Casimir bounds for Cu₈Fe₆ as a triakis octahedron

Sites 1, 3, 5, 7, 9, 11, 13, 14 are Cu²⁺ (s = 1/2); sites 2, 4, 6, 8, 10, 12 are Fe³⁺ (s = 5/2). H = Σ J Sᵢ·Sⱼ over 36 bonds (model values, cm⁻¹):
J = 60 on the path 1–2–…–13, 1–4, 1–12, 2–7, 2–14, 3–6, 4–13, 5–10, 6–9, 8–11, 8–14, 10–13, 12–14
J = 40 on 2–4, 2–6, 2–8, 2–12, 4–6, 4–10, 4–12, 6–8, 6–10, 8–10, 8–12, 10–12
Bound E₀, the lowest of its 1.2×10⁷ energies, by splitting H into solvable pieces.

Bounds are rounded outwards (lower ones down, upper ones up). Gaps, the slack and its shares come from the printed numbers.

If H is a sum of pieces, E₀ is at least the sum of their lowest eigenvalues. S(A) sums the spins on the sites A, so S(A)² = Σ s(s+1) + 2Σ Sᵢ·Sⱼ. Two such spins of sizes a and b, coupled to c (written a ⊗ b → c), have S(A)·S(B) = [c(c+1) − a(a+1) − b(b+1)]/2. Images are under the 48 symmetries generated by (3 14)(4 12)(5 11)(6 8), (2 4)(5 7)(8 10)(13 14) and (1 3 7 14)(4 6 8 12)(5 9 11 13).

Minimizing each bond, E₀ ≥ −24×60×(1/2)×(5/2 + 1) − 12×40×(5/2)×(5/2 + 1) = −6720. That would need S₂·S(1,3,4,6,7,8,12,14) = −4×1.75 − 4×8.75 = −42, below its minimum −32.5.

A star is a site with some of its neighbours. A linear program shares the couplings among stars:
  20 S₂·S(1,3,4,6,7,8,12,14) ≥ −20×(5/2)×(12 + 1) = −650 [6 images]
  40 S₁·S(2,4,12) ≥ −40×(1/2)×(15/2 + 1) = −170 [8 images]
Pairs in several pieces get their full J: 40 + 20 = 60 on 1–2; 2×20 = 40 on 2–4 (and pairs equivalent by symmetry). So E₀ ≥ −6×650 − 8×170 = −5260. No weights do better: ⟨Sᵢ·Sⱼ⟩ = −17/12 on 1–2; −161/24 on 2–4 (and images) obeys all such inequalities at this energy. But it makes S(1,2,4,12)² = 27 + 2×(−3×17/12 − 3×161/24) = −21.75, below its minimum 0.

Adding triangles and tetrahedra:
  40 S₁·S(2,4,12) ≥ −40×(1/2)×(15/2 + 1) = −170 [8 images]
  10 S(1,2,4,12)² ≥ 0 [8 images]
Pairs in several pieces get their full J: 40 + 20 = 60 on 1–2; 2×20 = 40 on 2–4 (and pairs equivalent by symmetry). Subtract the squares' s(s+1) terms, 80×0.75 + 240×8.75 = 2160. So E₀ ≥ −8×170 − 2160 = −3520. Bicliques such as S(2,4)·S(1,3,6,12) gain nothing.

S(A)², S(B)² and S(A)·S(B) commute, so mixed pieces are solvable too, bonded or not:
  4.8 S₂·S(1,3,4,6,7,8,12,14) + S(1,3,4,6,7,8,12,14)² is least at 5/2 ⊗ 6 → 7/2: 4.8×(−17.5) + 42 = −42 [6 images]
  −0.8 S₁·S(2,3,6,7,8) + 0.2 S(2,3,6,7,8)² is least at 1/2 ⊗ 1/2 → 1: −0.8×0.25 + 0.2×0.75 = −0.05 [48 images]
  −0.6 S₁·S(2,3,6,8,14) + 0.1 S(2,3,6,8,14)² is least at 1/2 ⊗ 3/2 → 2: −0.6×0.75 + 0.1×3.75 = −0.075 [24 images]
  −0.4 S(1,5,7)·S(8,10,12) + 0.2 S(1,5,7)² + 0.1 S(8,10,12)² is least at 3/2 ⊗ 5/2 → 4: −0.4×3.75 + 0.2×3.75 + 0.1×8.75 = 0.125 [8 images]
  49 S₁·S(2,4,12) + 5 S(2,4,12)² is least at 1/2 ⊗ 3/2 → 1: 49×(−1.25) + 5×3.75 = −42.5 [8 images]
  −8 S₂·S₁₀ ≥ −8×(5/2)×(5/2) = −50; likewise S₄·S₈ and S₆·S₁₂
Pairs in several pieces get their full J: 49 + 4.8 + 2×2 + 10×0.4 + 4×0.2 − 0.4 − 0.6 − 2×0.8 = 60 on 1–2; 2×2 + 4×0.4 − 4×0.6 − 4×0.8 = 0 on 1–3; 2 + 2×0.4 + 2×0.2 − 4×0.8 = 0 on 1–5; 2×2 + 2×0.4 + 2×0.2 − 2×0.4 − 2×0.6 − 4×0.8 = 0 on 1–6; 2×10 + 2×4.8 + 2×2 + 12×0.4 + 8×0.2 = 40 on 2–4; 4×2 − 8 = 0 on 2–10 (and pairs equivalent by symmetry). Subtract the squares' s(s+1) terms, 182.4×8.75 + 52.8×0.75 = 1635.6. So E₀ ≥ −6×42 − 48×0.05 − 24×0.075 + 8×0.125 − 8×42.5 − 3×50 − 1635.6 = −2380.8.

Any state's mean energy bounds E₀ from above. A collinear state with 2, 4, 8, 10 down frustrates 1–12, 2–4, 2–8, 3–6, 4–10, 5–6, 6–7, 6–9, 8–10, 11–12, 12–13, 12–14 and gives −8×250 − 16×75 + 8×75 + 4×250 = −1600. In a coupled state Sᵢ acts as gᵢS(A) (projection theorem), with g = 1 at first. Joining A to B adds the energy K times the product S(A)·S(B), where K = Σ J gᵢgⱼ over the bonds between them:
  Align S(1,3,7,14) to 2: g = 1/4.
  Align S(4,8) to 5: g = 1/2.
  Align S(5,9,11,13) to 2: g = 1/4.
  Align S(6,12) to 5: g = 1/2.
  S(1,3,7,14) with S₂, 2 ⊗ 5/2 → 1/2: product (0.75 − 6 − 8.75)/2 = −7, K = 4×60×(1/4) = 60, energy −420; g scales by (6 − 7)/0.75 = −4/3 and 7/3.
  S(5,9,11,13) with S₁₀, 2 ⊗ 5/2 → 1/2: product (0.75 − 6 − 8.75)/2 = −7, K = 4×60×(1/4) = 60, energy −420; g scales by (6 − 7)/0.75 = −4/3 and 7/3.
  S(4,8) with S(6,12), 5 ⊗ 5 → 1: product (2 − 30 − 30)/2 = −29, K = 4×40×(1/2)×(1/2) = 40, energy −1160; g scales by 1/2 and 1/2.
  S(4,6,8,12) with S(5,9,10,11,13), 1 ⊗ 1/2 → 1/2: product (0.75 − 2 − 0.75)/2 = −1, K = 8×60×(−1/3)×(1/4) + 4×40×(1/4)×(7/3) = 160/3, energy −160/3; g scales by (2 − 1)/0.75 = 4/3 and −1/3.
  S(1,2,3,7,14) with S(4,5,6,8…13), 1/2 ⊗ 1/2 → 0: product (0 − 0.75 − 0.75)/2 = −0.75, K = 8×60×(−1/3)×(1/3) + 4×40×(1/3)×(7/3) = 640/9, energy −160/3.
So E₀ ≤ −2×420 − 1160 − 2×160/3 = −6320/3, with S = 0.

method | certified E₀ | relative gap to −2152.6
36 bonds | ≥ −6720.0 | 212%
+ 1514 stars | ≥ −5260.0 | 144%
+ 40 triangles and tetrahedra | ≥ −3520.0 | 64%
+ 150 bicliques | ≥ −3520.0 | 64%
97 pieces as above | ≥ −2380.8 | 11%
best mixed pieces found on pairs, ≤ 6 connected sites, stars or bicliques (0.1 s) | ≥ −2372.5 | 10%
SDP, ⟨O†O⟩ ≥ 0 for O linear in the spins (7 moments, <0.1 s) | ≥ −2640.1 | 23%
SDP, O quadratic (120 moments, 0.1 s) | ≥ −2226.1 | 3.4%
collinear | ≤ −1600.0 | 26%
coupled | ≤ −2106.6 | 2.1%
matrix-product state (80 multiplets kept, S = 0, 2 s) | ≤ −2152.6 | 0

Uncertified ⟨Sᵢ·Sⱼ⟩, averaged over images, in the matrix-product state (coupled state in brackets): −0.51 (−0.53) on 1–2, −2.95 (−2.81) on 2–4. The last split's slack, −2152.6 + 2380.8 = 228.2, divides among its pieces by how far their means in that state (from unrounded correlations) exceed their minima:
piece | mean | minimum | share with images
49 S₁·S(2,4,12) + 5 S(2,4,12)² | −32.5 | −42.5 | 35%
−0.8 S₁·S(2,3,6,7,8) + 0.2 S(2,3,6,7,8)² | 1.14 | −0.05 | 25%
−8 S₂·S₁₀ | −35.5 | −50 | 19%
4.8 S₂·S(1,3,4,6,7,8,12,14) + S(1,3,4,6,7,8,12,14)² | −38.8 | −42 | 8%
−0.6 S₁·S(2,3,6,8,14) + 0.1 S(2,3,6,8,14)² | 0.6 | −0.075 | 7%
−0.4 S(1,5,7)·S(8,10,12) + 0.2 S(1,5,7)² + 0.1 S(8,10,12)² | 1.5 | 0.125 | 5%
Rounding makes the shares total 99%.